Two qubits with YY coupling, and one mode with anisotropic coupling

With Pauli matrices X, Y, Z and an untruncated oscillator a, in units of a's quantum,
H = 1.5(Z₁ + Z₂) − 0.5Y₁Y₂ + a†a + [(0.4(X₁ + X₂) + 0.2i(Y₁ + Y₂))a† + h.c.].
Bound the ground energy E from below, by sums of squares and by constraints on the ground state's moments.

Bounds are rounded outwards (lower ones down, upper ones up). Gaps and percentages come from the printed numbers.

H is real and commutes with Z₁Z₂(−1)^(a†a) and the relabelling (2 → 1, 1 → 2). A Ritz state with up to 6 quanta gives E ≤ −3.23599576, which is S ≈ 0.195 below the uncoupled level at −3.041. Dropping the square A†A with A = 0.4(X₁ + X₂) + 0.2i(Y₁ + Y₂) + a leaves −0.4 + 1.66(Z₁ + Z₂) − 0.32X₁X₂ − 0.58Y₁Y₂, so E ≥ −3.7302, a gap of 2.5 S.

Any other squares A†A may be dropped too, if what remains acts on the qubits alone. Letting A combine a, a† and qubit operators of the same symmetry gives −3.2420, closing 99% of that gap. Further terms in A, the best pair first, with the runners-up in brackets:
X₁X₂a and X₁X₂a†: −3.23649, 99.9% closed (in their place, the pair with Z₁Z₂a would reach about −3.23658 and that with Y₁Y₂a −3.23697).

Pruned and rounded, such a certificate is H = R + Σ Qᵢⱼvᵢ†vⱼ, with Q positive semidefinite and given by its lower triangle:
v = (X₁ + X₂, i(Y₁ + Y₂), a, a†),
Q = [0.385; −0.304, 0.266; 0.171, 0.001, 0.85; 0.229, −0.199, 0, 0.15].
Expanding reproduces H's terms with oscillators, here up to adjoints and relabelling:
X₁a: 0.171 + 0.229 = 0.4
iY₁a: −0.001 − 0.199 = −0.2
a†a: 0.85 + 0.15 = 1
What remains is R = −1.452 + 0.892(Z₁ + Z₂) − 0.77X₁X₂ − 1.032Y₁Y₂, whose lowest eigenvalue gives E ≥ −3.256. This short version closes 96% of the first gap.

Allowing every A that is linear in the oscillator is the same as minimizing ⟨H⟩ over moments of degree 2 with all ⟨A†A⟩ ≥ 0, and gives −3.2360019. An eigenstate also has ⟨[H, O]⟩ = 0.
A ground state has ⟨O†[H, O]⟩ ≥ 0 as well, since O cannot lower its energy. One case limits the fourth moment:
O = a²: ⟨0.8(X₁a†²a + X₂a†²a) + 0.4i(Y₁a†²a + Y₂a†²a) + 2a†²a²⟩ ≤ 0.

In the table O runs over the products whose commutator fits the degree, and ⟨Oᵢ†[H, Oⱼ]⟩ is a positive matrix. A row keeps the bound from a subset of its constraints if that came out higher.
constraints | moments | lower bound | gap/S | time
degree 2: squares | 19 | −3.2360019 | 3.1e-5 | 8 ms
and [H, O] | 19 | −3.2359982 | 1.3e-5 | 9 ms
and O†[H, O] | 19 | −3.2359982 | 1.3e-5 | 30 ms
degree 4: squares alone | 44 | −3.2360019 | 3.1e-5 | 20 ms
and O†[H, O] for O = a² | 44 | −3.2359969 | 5.8e-6 | 20 ms
and [H, O] | 44 | −3.23599621 | 2.3e-6 | 20 ms
and O†[H, O] | 44 | −3.23599578* | 1.0e-7 | 40 ms
*Proved, but the solver was too inaccurate to tell whether these constraints give more.
Squares of degree 4 alone gain nothing, as their quartic terms cannot cancel. The solver's residuals are bounded with the ground state's ‖aᵏψ‖ ≤ 1.2ᵏ, which follows from taking those powers for O. Maximizing ⟨H⟩ under the last row's constraints gives E ≤ −3.2359957 with no trial state.

With ⟨H⟩ held below the Ritz bound, the sixth row encloses these moments of the equal mixture of ground states:
moment | first row's optimum (uncertified) | proved
⟨Z₁⟩ | −0.936 | [−0.9359, −0.9358]
⟨Y₁Y₂⟩ | 0.181 | [0.1807, 0.1808]
⟨X₁a⟩ | −0.166 | [−0.1655, −0.1654]
⟨iY₁a⟩ | 0.166 | [0.1659, 0.1660]
⟨a²⟩ | 0.066 | [0.0659, 0.0660]
⟨a†a⟩ | 0.059 | [0.0594, 0.0595]